Lowest energy at 2/3 flux quantum per cell in an oblique lattice with plane group p1

A spinless charge in the infinite plane has H = (−i∇ − A)² + V, with

V = −0.3 C₁ − 0.2 C₂ + 0.2 C₃
C₁ = cos x
C₂ = cos y
C₃ = sin(x − y)

The coordinates are the phases bᵢ·r of the cell's reciprocal basis, so ∇² = ∂x² + 0.5∂x∂y + 1.5∂y², with energies in units of ħ²b₁²/2m. Reciprocal vectors G = (h, j) have integer entries, and |G|² = h² + 0.5hj + 1.5j². Lengths are in units of 1/b₁. The field B = curl A is uniform, and B times the cell's area is 2π × 2/3. Bound the bottom E₀ of the spectrum.

Bounds are rounded outwards (lower ones down, upper ones up) unless marked ≈, and the factors exp(−X/2) and √(1 − exp(−X)) below are rounded up. Percentages come from the printed numbers.

The cell's area is 4π²/√1.4375, so B ≈ 0.127213, and without V the Landau levels are (2n + 1)B. Term by term V ≥ −(0.3×1 + 0.2×1 + 0.2×1) = −0.7, and subdividing the cell proves V ≥ v = −0.61. Hence E₀ ≥ B + v ≥ −0.483. By the diamagnetic inequality, E₀ is also at least its value with no field, which plane waves put above −0.067. To mix the two, let K = (−i∇ − A)² ≥ B and write H = 0.3K + (0.7K + V). The bracket is at least the bottom of −0.7∇² + V, which plane waves put above −0.094. So E₀ ≥ 0.3B − 0.094 ≥ −0.056, better than either.

Let P project on the lowest Landau level. It turns a wave exp(iG·r) into exp(−X/2) times a unitary, with X = |G|²/2B. These are the waves of V and V²:

wave | G² | sum of coefficients' sizes ≤ | X | exp(−X/2) ≤
C₁ | 1 | 1 | 3.93 | 0.141
C₂ | 1.5 | 1 | 5.90 | 0.053
C₃ | 2 | 1 | 7.86 | 0.020
C₄ = sin x | 1 | 1 | 3.93 | 0.141
C₅ = sin y | 1.5 | 1 | 5.90 | 0.053
C₆ = cos(x − y) | 2 | 1 | 7.86 | 0.020
C₇ = cos(x + y) | 3 | 1 | 11.8 | 0.003
C₈ = cos 2x | 4 | 1 | 15.7 | 0.001
C₉ = sin(2x − y) | 4.5 | 1 | 17.7 | 0.001
C₁₀ = sin(x − 2y) | 6 | 1 | 23.6 | 0.001
C₁₁ = cos 2y | 6 | 1 | 23.6 | 0.001
C₁₂ = cos(2x − 2y) | 8 | 1 | 31.4 | 0.001

So ‖PVP‖ ≤ 0.3×0.141 + 0.2×0.053 + 0.2×0.02 = 0.0569. Each wave leaks out of the level with amplitude √(1 − exp(−X)), so the squared coupling to higher levels is at most (0.3×0.991 + 0.2×0.999 + 0.2×1)² ≤ 0.4860. It's also at most ‖PV²P‖, and
V² = 0.085 − 0.04 C₄ + 0.06 C₅ + 0.06 C₆ + 0.06 C₇ + 0.045 C₈ − 0.06 C₉ − 0.04 C₁₀ + 0.02 C₁₁ − 0.02 C₁₂
makes that at most 0.085 + 0.04×0.141 + 0.06×0.053 + 0.06×0.02 + 0.06×0.003 + 0.045×0.001 + 0.06×0.001 + 0.04×0.001 + 0.02×0.001 + 0.02×0.001 ≤ 0.0954. The two blocks of H are at least B − 0.0569 ≥ 0.0703 and 3B + v ≥ −0.2284. The 2×2 matrix with that diagonal and squared coupling 0.0954 gives E₀ ≥ −0.423, which is no improvement. From above, the level's Gaussian state damps each wave by exp(−X). Centred at (0, 0)π, where C₁ ≈ 1.00, C₂ ≈ 1.00 and C₃ ≈ 0, it gives E₀ ≤ 0.121.

The unitaries for (1, 0) and (0, 1) commute up to exp(±2πi × 3/2), so they reduce to 2×2 clock and shift matrices, times phases exp(iθ₁) and exp(iθ₂). Now let P keep N levels. At each θ, Ritz's method gives an upper bound. Any E < (2N + 1)B + v is a lower one if no eigenvalue falls below it on subtracting [PV²P − (PVP)²]/[(2N + 1)B + v − E] (Schur). The best state's energy is stationary in θ, so a grid of half-spacing δ misses it by at most ½Σ|V(G)|(|h| + |j|)²δ² ≈ 0.650δ², an allowance that the lower bounds include.

N | (2N + 1)B + v | E₀ ≥ | E₀ ≤ | width/(B − E₀) | allowance for θ | time
1 | −0.23 | −0.410 | 0.084 | 437% | 0.0050 | 0.2 s
2 | 0.03 | −0.244 | 0.081 | 287% | 0.0050 | 0.2 s
4 | 0.53 | −0.055 | 0.055 | 97% | 0.00055 | 0.8 s
8 | 1.55 | 0.007 | 0.022 | 13% | 6.1×10⁻⁵ | 2.2 s
32 | 7.66 | 0.01352 | 0.01408 | 0.50% | 0.00055 | 3.8 s

So 0.01352 ≤ E₀ ≤ 0.01408, and the lattice lowers the energy by between 0.11313 and 0.11370. The table's percentages take B − E₀ as 0.11313. At other fields:

flux quanta | B | E₀ | B − E₀
0 | 0 | [−0.067, −0.066] | [0.066, 0.067]
2/3 | 0.127213 | [0.01352, 0.01408] | [0.11313, 0.11370]
1 | 0.1908 | [0.036, 0.037] | [0.153, 0.155]
2 | 0.3816 | [0.172, 0.173] | [0.208, 0.210]